Is there a gap in a chain that penalizes one entangled pair state?

Each site of an infinite chain has the states |0⟩, |1⟩, |2⟩, |3⟩, and H = Σhᵢ, where hᵢ acts on 2 consecutive sites as P₁, the projector on
P₁: |00⟩ − |12⟩ + |21⟩ + 3|33⟩
Bound Δ, the infimum of the positive spectrum over all finite defects and domain walls between zero-energy states.

All bounds are rounded outwards (lower ones down, upper ones up). The percentage width comes from the printed bounds.

The moves conserve the count N(1) − N(2). Up to period 3, the repeating patterns on which no term acts are 1, 2, 01, 02, 03, 13, 23, 011, 013, 022, 023, 031, 032, 113 and 223.

Upper bounds. H maps a finite defect in such patterns only to other shapes and positions of it, and any positive level among these is at least Δ (z is the Bloch phase per step, tried at ±1). A search of hundreds of defects for low levels gave these examples:
- …111 2 111…, …111 00 111… and …111 33 111… form a closed class, which travels in steps of 1. On it 12H = [[2−z−z⁻¹,−1+z⁻¹,−3+3z⁻¹], [−1+z,1,3], [−3+3z,3,9]]. At z = 1 there are 2 zero modes, and the next level is 5/6.
- …1313 3 222… reaches more than 1000 shapes. Keeping 3, 10, 40, 200, 1000 of them, always adding the narrowest neighbour (widths up to 2, 3, 5, 7, 11), and minimizing ⟨H²⟩/⟨H⟩, which ignores zero modes, gives Δ ≤ 1.00, 0.438, 0.234, 0.151, 0.141.

On 3 sites, h₁+h₂ splits the strings on which it acts into connected classes:
000 012 021 033 120 210 330 (and 2 more with this spectrum): [[2,−1,1,3,−1,1,3], [−1,1,−1,−3,0,0,0], [1,−1,1,3,0,0,0], [3,−3,3,9,0,0,0], [−1,0,0,0,1,−1,−3], [1,0,0,0,−1,1,3], [3,0,0,0,−3,3,9]]/12, eigenvalues 0 (×5), 11/12, 13/12
003 123 213 300 312 321 333: [[1,−1,1,0,0,0,3], [−1,1,−1,0,0,0,−3], [1,−1,1,0,0,0,3], [0,0,0,1,−1,1,3], [0,0,0,−1,1,−1,−3], [0,0,0,1,−1,1,3], [3,−3,3,3,−3,3,18]]/12, eigenvalues 0 (×5), 1/4, 7/4

A short certificate, checked exactly, is M = 0.26{h₁,h₂} + 0.485{h₂,h₃} + 0.255{h₃,h₄} + 0.5{h₁,h₃} + 0.5{h₂,h₄} + {h₁,h₄} + 0.12h₁ + 0.368h₂ + 0.368h₃ + 0.113h₄ ≥ 0, with h² = h. The anticommutators have total weight 1 at each distance up to 3, as in H², and farther terms commute and have products ≥ 0. So the translates of M add up to at most H² − 0.031H, and Δ ≥ 0.031.

Lower bounds. Let εₘ be the least nonzero level of m consecutive terms with open ends. Terms more than 1 apart commute, so their products are ≥ 0, and ‖h‖ ≤ 1. Squaring the block and adding its translates, as Knabe did, then gives Δ ≥ (mεₘ − 1)/(m − 1), which no length below makes positive. More flexibly, a semidefinite program makes Σᵢⱼhᵢhⱼ/(m − |i − j|) − γΣhᵢ/m + Y⊗1 − 1⊗Y ≥ 0 on the block, where Y acts on the excited states of m − 1 terms, within each class of strings that they connect. Over all translates Y cancels and only distant products are missing, so H² ≥ γH and Δ ≥ γ.
m | largest matrix | εₘ ≥ | in the class of | unknowns in Y | γ | seconds
2 | 7 | 1/4 | 003 | 1 | fails (≈ −0.50) | 0.01
3 | 28 | 0.1869 | 0000 | 12 | fails (≈ −0.0028) | 0.02
4 | 58 | 0.1552 | 00003 | 138 | 0.0781 | 0.2
5 | 232 | 0.1361 | 000000 | 1660 | 0.0797 | 3

What mattered at m = 5. Each version of that inequality is limited by a worst block state (uncertified), whose products at distance 0, 1, … add up to about the best γ, in units of its energy. With Y = 0 it has 11, 28, 22, 28, 11% of its energy on successive terms, whereas Y forces equal shares.
version | products by distance | γ
Y = 0 | 1.000, −1.185, 0.149, 0.0003, 0.0002 | none
no products beyond distance 1 | 1.000, −1.136 | none
full | 1.0000, −1.0362, 0.1159, ≈0, ≈0 | 0.0797

So 0.0797 ≤ Δ ≤ 0.141, a width of 43% of the upper bound.